²²F in Elliott's model with Majorana exchange and spin–orbit coupling: Casimir bounds

²²F is modelled as one proton and five neutrons in the sd shell, a finite basis of six oscillator orbitals, outside ¹⁶O. In MeV,
H = −0.05 Q·Q − 0.2 M − Σl·s,
where Q = Σ √(16π/5) r²Y₂ is Elliott's quadrupole operator within the shell (oscillator length 1), M sums the exchange of positions over all pairs, and Σl·s is the spin–orbit coupling. Bound the ground-state energy E.

Bounds are rounded outwards (lower ones down, upper ones up). Gaps come from the printed numbers.

E is at least the sum of the terms' separate minima, which group theory bounds. Q·Q = 4C − 3L(L + 1) ≤ 4C, with the SU(3) Casimir C = λ² + μ² + λμ + 3λ + 3μ. The orbital symmetry is a Young diagram of 6 boxes, with at most four columns (for the four spin–isospin states), the first two holding at least 5. Its greatest C comes from giving its rows to orbitals (n_z, n_x, n_y) in an extreme order, with λ = Σ(n_z − n_x) and μ = Σ(n_x − n_y). For [3 2 1],
3·(2,0,0) + 2·(1,1,0) + (1,0,1) = (9, 2, 1), so (λ, μ) = (7, 1) and C = 81.
Another order gives 3·(2,0,0) + 2·(1,1,0) + (0,2,0) = (8, 4, 0), so (λ, μ) = (4, 4) and C = 72.
M is fixed by the diagram, as pairs in a row minus pairs in a column: 4 − 4 = 0.
The six diagrams are:
diagram | quanta | (λ, μ) | C | M | −0.2 C − 0.2 M
[3 2 1] | (9, 2, 1) | (7, 1) | 81 | 0 | −16.2
[3 1 1 1] | 3·(2,0,0) + (1,1,0) + (1,0,1) + (0,2,0) = (8, 3, 1) | (5, 2) | 60 | −3 | −11.4
[2 2 2] | 2·(2,0,0) + 2·(1,1,0) + 2·(1,0,1) = (8, 2, 2) | (6, 0) | 54 | −3 | −10.2
[2 2 1 1] | 2·(2,0,0) + 2·(1,1,0) + (1,0,1) + (0,2,0) = (7, 4, 1) | (3, 3) | 45 | −5 | −8
[2 1 1 1 1] | 2·(2,0,0) + (1,1,0) + (1,0,1) + (0,2,0) + (0,1,1) = (6, 4, 2) | (2, 2) | 24 | −9 | −3
[1 1 1 1 1 1] | (2,0,0) + (1,1,0) + (1,0,1) + (0,2,0) + (0,1,1) + (0,0,2) = (4, 4, 4) | (0, 0) | 0 | −15 | 3

Next, l·s is 1 in d5/2, 0 in s1/2 and −3/2 in d3/2. Filling in that order with protons and with neutrons, Σl·s ≤ [1·1] + [5·1] = 6. Together, E ≥ −16.2 − 1·6 = −22.2 MeV.

The density-matrix conditions DQG (⟨O†O⟩ ≥ 0 for O quadratic in the nucleon operators) and T1, T2 (⟨O†O + OO†⟩ ≥ 0 for cubic O), averaged over isospin with ⟨T²⟩ ≥ 6, treat the terms together. The caps Q·Q ≤ 324, M ≤ 0 and Σl·s ≤ 6 can be added to them. Gaps to the best upper bound are shares of the quadrupole energy's cap, 16.2 MeV, and the relaxations' means are uncertified.
method | bound | gap | ⟨Q·Q⟩ | ⟨M⟩ | ⟨Σl·s⟩ | time
separate minima | ≥ −22.20 | 30% | – | – | – | –
DQG | ≥ −23.23 | 37% | 418.59 | 2.68 | 1.76 | 90 ms
DQG, caps | ≥ −20.62 | 21% | 324.00 | 0.00 | 4.41 | 90 ms
DQG, T1, T2 | ≥ −21.08 | 24% | 368.24 | 2.10 | 2.25 | 0.9 s
DQG, T1, T2, caps | ≥ −19.90 | 16% | 324.00 | 0.00 | 3.70 | 0.7 s
Hartree–Fock | ≤ −15.27 | – | 261.92 | −0.17 | 2.22 | 0.2 s
diagonalization | ≤ −17.26 | – | 303.13 | −0.17 | 2.14 | 50 ms

The DQG optimum exceeds Q·Q's cap by 94.59 and M's cap by 2.68. Adding one cap alone raises its bound to −21.15 for Q·Q and −20.87 for M, and the other changes nothing to these digits. With T1 and T2, the optimum exceeds Q·Q's cap by 44.24 and M's cap by 2.1. Bounding only the mean of T² admits states of lower isospin, for which these caps needn't hold. In the best trial state, the terms fall short of their caps by 0.05·(324 − 303.13) ≈ 1.04 MeV (Q·Q), 0.2·(0 − (−0.17)) ≈ 0.03 MeV (M) and 1·(6 − 2.14) ≈ 3.86 MeV (Σl·s). In all, −19.90 ≤ E ≤ −17.26 MeV, with the lower bound from the row for DQG, T1, T2 and caps, whose own certificate isn't printed. Since no other term can pass its cap, the ground state has ⟨Q·Q⟩ ≥ (17.26 − 0.2·0 − 1·6)/0.05 ≥ 225.